Bounds on the spin states of a square of two-orbital ions with 12 electrons

The cluster has eight orbitals and 12 electrons, with model parameters in eV:
- ions A, B, C and D: orbitals a and b at ε = 0; U = 2.5, J = 0.5
Each atom has Σ εᵢnᵢ + U Σ nᵢ↑nᵢ↓, plus Kanamori's (U − 5J/2)nᵢnⱼ − 2J Sᵢ·Sⱼ + J(c†ᵢ↑c†ᵢ↓cⱼ↓cⱼ↑ + h.c.) for each pair of its orbitals. The hopping −t Σσ (c†ᵢσ cⱼσ + h.c.) has t = 1.4 for A(a)–B(a), B(a)–C(a), C(a)–D(a) and A(a)–D(a); t = 0.35 for A(b)–B(b), B(b)–C(b), C(b)–D(b) and A(b)–D(b).

E(S) is this finite model's lowest energy with total spin S, measured from 20 eV, the rounded minimum without hopping. Which spin is lowest, and how much of the Hilbert space does a proof need?

Bounds are rounded outwards (lower ones down, upper ones up, after a tiny safety margin that can shift even round values). Unless stated otherwise, differences and percentages come from the printed numbers.

Write n(s) for an atom with n electrons and spin s. The atomic multiplets used below are
- A, B, C and D: 1(1/2) at 0; 2(1) at 1; 2(0) at 2 and 3; 3(1/2) at 5; 4(0) at 10

Sort the states of spin S into classes by the multiplet on each atom, merging classes that differ by a symmetry of the bond pattern. If a state's parts have lengths xₖ, then ⟨H⟩ ≥ Σ fₖxₖ² − 2Σ τₖₗxₖxₗ, where fₖ is class k's atomic energy and τₖₗ, for l < k, is the norm of the hopping between two classes. So this comparison matrix's lowest eigenvalue bounds E(S) from below. H also conserves the parity of the electron count in each of {A(a), B(a), C(a), D(a)} and {A(b), B(b), C(b), D(b)}, so each parity sector can have its own matrix, and E(S) is at least the least of their bounds. Numerically a lowest state lies in (even, even) for S = 0, 1 and 2. There the matrix has 18 classes for S = 0, 13 classes for S = 1 and five classes for S = 2, of which the table lists the main ones.

class | A B C D | f | τ to earlier rows, S = 0 | τ to earlier rows, S = 1 | τ to earlier rows, S = 2 | x² at the bound, S = 0 | true weight
1 | 3(1/2) 3(1/2) 3(1/2) 3(1/2) | 0 | – | – | – | 0.216 | 0.215
2 | 4(0) 3(1/2) 2(1) 3(1/2) | 1 | – | – | – | 0.066 | 0.109
3 | 4(0) 3(1/2) 3(1/2) 2(1) | 1 | 2.80 to 1, 2.16 to 2 | 2.75 to 1, 2.84 to 2 | 3.12 to 1, 2.89 to 2 | 0.164 | 0.311
4 | 4(0) 2(1) 4(0) 2(1) | 2 | 2.89 to 3 | 2.89 to 3 | 2.89 to 3 | 0.013 | 0.039
5 | 4(0) 3(1/2) 2(0) 3(1/2) | 2 | 1.77 to 3 | 1.77 to 3 | no such state | 0.065 | 0.053
6 | 4(0) 3(1/2) 3(1/2) 2(0) | 2 | 3.50 to 1, 1.77 to 2, 3.03 to 5 | 2.86 to 1, 1.44 to 2, 3.03 to 5 | no such state | 0.173 | 0.111
7 | 4(0) 4(0) 2(1) 2(1) | 2 | 2.04 to 3 | 2.04 to 3 | 2.04 to 3 | 0.016 | 0.035
8 | 4(0) 2(1) 4(0) 2(0) | 3 | no such state | 2.04 to 3, 2.04 to 6 | no such state | – | –
9 | 4(0) 3(1/2) 2(0) 3(1/2) | 3 | 1.71 to 3, 1.02 to 6 | 1.71 to 3, 1.02 to 6 | no such state | 0.046 | 0.020
10 | 4(0) 3(1/2) 3(1/2) 2(0) | 3 | 3.48 to 1, 1.25 to 2, 1.02 to 5, 2.97 to 9 | 2.84 to 1, 1.22 to 2, 1.02 to 5, 2.97 to 9 | no such state | 0.118 | 0.035
11 | 4(0) 4(0) 2(1) 2(0) | 3 | no such state | 1.44 to 3, 1.44 to 6 | no such state | – | –
12 | 4(0) 2(0) 4(0) 2(0) | 5 | 2.04 to 6, 2.04 to 10 | no such state | no such state | 0.014 | 0.00003
13 | 4(0) 3(1/2) 4(0) 1(1/2) | 5 | 2.42 to 3, 1.44 to 6, 1.40 to 10 | 2.42 to 3, 1.44 to 6, 1.40 to 10 | no such state | 0.034 | 0.026
14 | 4(0) 4(0) 3(1/2) 1(1/2) | 5 | 1.77 to 2, 1.44 to 5, 2.50 to 7, 1.40 to 9, 1.98 to 13 | 1.72 to 2, 1.44 to 5, 2.04 to 7, 1.40 to 9, 2.04 to 11, 1.98 to 13 | no such state | 0.033 | 0.028
the rest | … | … | … | … | … | 0.042 | 0.018

With their entries unrounded, the whole matrices' lowest eigenvalues are at least −8.155, −7.713 and −4.547. Next, keep all states below a cut in f. Alone they give an upper bound. Keeping their coupling to the rest, whose own block is replaced by floors from its comparison matrix, gives a lower bound. For S = 0 the cuts keep 32, 182, 326 and 332 of 336 states. The last row is a verified diagonalization, and the others took 0.5 s in all.

method | E(0) | E(1) | E(2)
classes by charge alone | ≥ −7.687 | ≥ −6.915 | ≥ −4.547
classes by multiplet | ≥ −8.324 | ≥ −8.168 | ≥ −4.547
classes by multiplet and parity | ≥ −8.155 | ≥ −7.713 | ≥ −4.547
cut at 1 eV | [−8.155, 0.001] | [−7.713, 0.001] | [−4.547, 0.001]
cut at 3 eV | [−6.280, −4.235] | [−5.250, −3.837] | [−2.865, −2.864]
cut at 6 eV | [−5.185, −5.158] | [−4.741, −4.740] | [−2.865, −2.864]
cut at 10 eV | [−5.185, −5.177] | [−4.741, −4.740] | [−2.865, −2.864]
all states | [−5.1845, −5.1844] | [−4.7403, −4.7402] | [−2.8647, −2.8646]

For S = 0 the multiplet bound in the sector shown misses the last row's upper end by 2.9706 eV, or 57% of |E(0)|, which measures the gain from hopping. Making the true state's couplings between classes all negative accounts for 0.2% of the unrounded slack; that part is interference around loops of classes. Finer classes needn't help: for S = 0 and 1, splitting the charge classes by multiplet lowers the bound. The ground state is a singlet, and the triplet is 444.1 to 444.3 meV higher. Given its upper bound, the rows down to the cut at 6 eV already exclude the other spins shown.

With every hopping scaled, the bound by multiplet and parity and a numerical eigenvector give these brackets.

factor | E(0) | E(1) | E(2) | width/|E(0)|
0.25 | [−1.089, −0.622] | [−1.018, −0.559] | [−0.613, −0.438] | 75%
0.5 | [−3.266, −1.996] | [−3.112, −1.814] | [−1.853, −1.197] | 64%
1.5 | [−13.211, −8.529] | [−12.428, −7.798] | [−7.288, −4.580] | 55%
2 | [−18.318, −11.933] | [−17.177, −10.898] | [−10.040, −6.312] | 54%